Spin-polarized electrons in a Landau level at ν = 1/3 with V₁, V₃ and V₅ repulsion: bounds in the thermodynamic limit

Spin-polarized electrons are restricted to a Landau level of the infinite plane, at filling ν = 1/3. Pairs of relative angular momentum m have the energies V₁ = 1, V₃ = 0.5 and V₅ = 0.5, and the others none. The magnetic length is 1. Bound e, the least energy per particle of a translation-invariant state.

Bounds are rounded outwards (lower ones down, upper ones up). Gaps come from the printed numbers.

Uniform Hartree–Fock has e₀ = 2ν Σ V_m = 4/3. Fourier components b_G of the local filling add Σ b_G² U(G)/(2ν), where U = 4 Σ V_m L_m(G²) exp(−G²/2) = (8 − 20 G² + 13 G⁴ − (11/3) G⁶ + (5/12) G⁸ − (1/60) G¹⁰) exp(−G²/2). These periodic states (the crystals are triangular), averaged over translations, bound e from above. Each shows its first shells with |b_G| > 0.002, with U at the unrounded G, and r collects the other shells and the rounding.
Stripes of wave number 1.1, G ≈ 1.10, 2.20, 4.40: e₀ + (3/2)·[2·0.276²·(−1.536) + 2·0.138²·(−1.388) + 2·0.069²·(−0.557) + r] ≤ 0.896, with r ≈ 0.0005.
Electron crystal, G ≈ 1.56, 2.69, 3.11: e₀ + (3/2)·[6·0.182²·(−0.992) + 6·0.055²·(−0.895) + 6·0.029²·(−0.407) + r] ≤ 1.010, with r ≈ −0.0002.
Two-electron bubbles, G ≈ 1.10, 1.90, 2.20: e₀ + (3/2)·[6·0.172²·(−1.536) + 6·0.013²·(−1.114) + 6·0.021²·(−1.388) + r] ≤ 0.884, with r ≈ −0.0226.
Three-electron bubbles, G ≈ 0.90, 1.56, 1.80: e₀ + (3/2)·[6·0.170²·(−0.952) + 6·0.006²·(−0.992) + 6·0.027²·(−1.001) + r] ≤ 1.017, with r ≈ −0.0415.

The pair projector on m has the Fourier transform 4π L_m(q²) exp(−q²/2), with Laguerre's L_m. A positive-definite interaction costs at least its Hartree energy less its self-energy, which for that projector is ν − (−1)^m per particle. Pairs with even m don't occur, so their energies can be changed freely, and the others can be lowered. So use any pair energies w_m with w_m ≤ V_m for odd m and P(x) = Σ w_m L_m(x) ≥ 0 for x = q² ≥ 0. Then e ≥ −(2/3) Σ_even w_m + (4/3) Σ_odd w_m.
With w₀, …, w₆ = 1.614, 1, 0.765, 0.5, 0.354, 0.193, 0.097, Σ w_m L_m(x) = 4.523 − 6.993 x + 7.774 x²/2! − 5.786 x³/3! + 2.774 x⁴/4! − 0.775 x⁵/5! + 0.097 x⁶/6!. An exact root count shows P ≥ 0, with local minima of 0.0014 at q ≈ 1.34, 0.013 at q ≈ 2.54 and 0.57 at q ≈ 3.96. So e ≥ (−2/3)·2.83 + (4/3)·1.693 ≥ 0.370.

The table gives the best such bound, with w_m to six places, as more m are used, so its rows are separate certificates that can beat the more coarsely rounded working above. It also describes the dual optimum (uncertified): the rings where P = 0, which carry all its structure factor, and its pairs per particle in each channel, which would be 2/3 without correlations.
m ≤ | e ≥ | gap | first rings, q | pairs, m = 1, 3, … | time
0 | 0.000 | 197% | – | – | 10 ms
2 | 0.000 | 197% | – | – | 0.2 s
4 | 0.000 | 197% | – | – | 0.5 s
6 | 0.374 | 114% | 1.34, 2.55, 3.96 | 0.25, 0.25, 0 | 0.5 s
8 | 0.374 | 114% | 1.34, 2.54, 3.96 | 0.25, 0.25, 0, 3.54 | 0.5 s
12 | 0.396 | 109% | 1.34, 2.47, 3.31 | 0.22, 0.35, 0, 3.12 | 0.4 s
20 | 0.417 | 104% | 1.30, 2.38, 2.70 | 0.28, 0.27, 0, 2.80 | 0.7 s
32 | 0.418 | 104% | 1.30, 2.38, 2.69 | 0.28, 0.27, 0, 2.79 | 1 s
So 0.418 ≤ e ≤ 0.884, with the lower bound from the row m ≤ 32, whose own certificate isn't printed. Gaps are shares of e₀ − 0.884 ≈ 0.449, and include the trial state's error.

Other fillings, with m ≤ 20:
ν | e ≥ | e ≤ | best state tried
1/6 | 0.000 | 0.085 | electron crystal
1/4 | 0.052 | 0.521 | electron crystal
2/5 | 0.711 | 1.204 | two-electron bubbles
1/2 | 1.156 | 1.662 | three-electron bubbles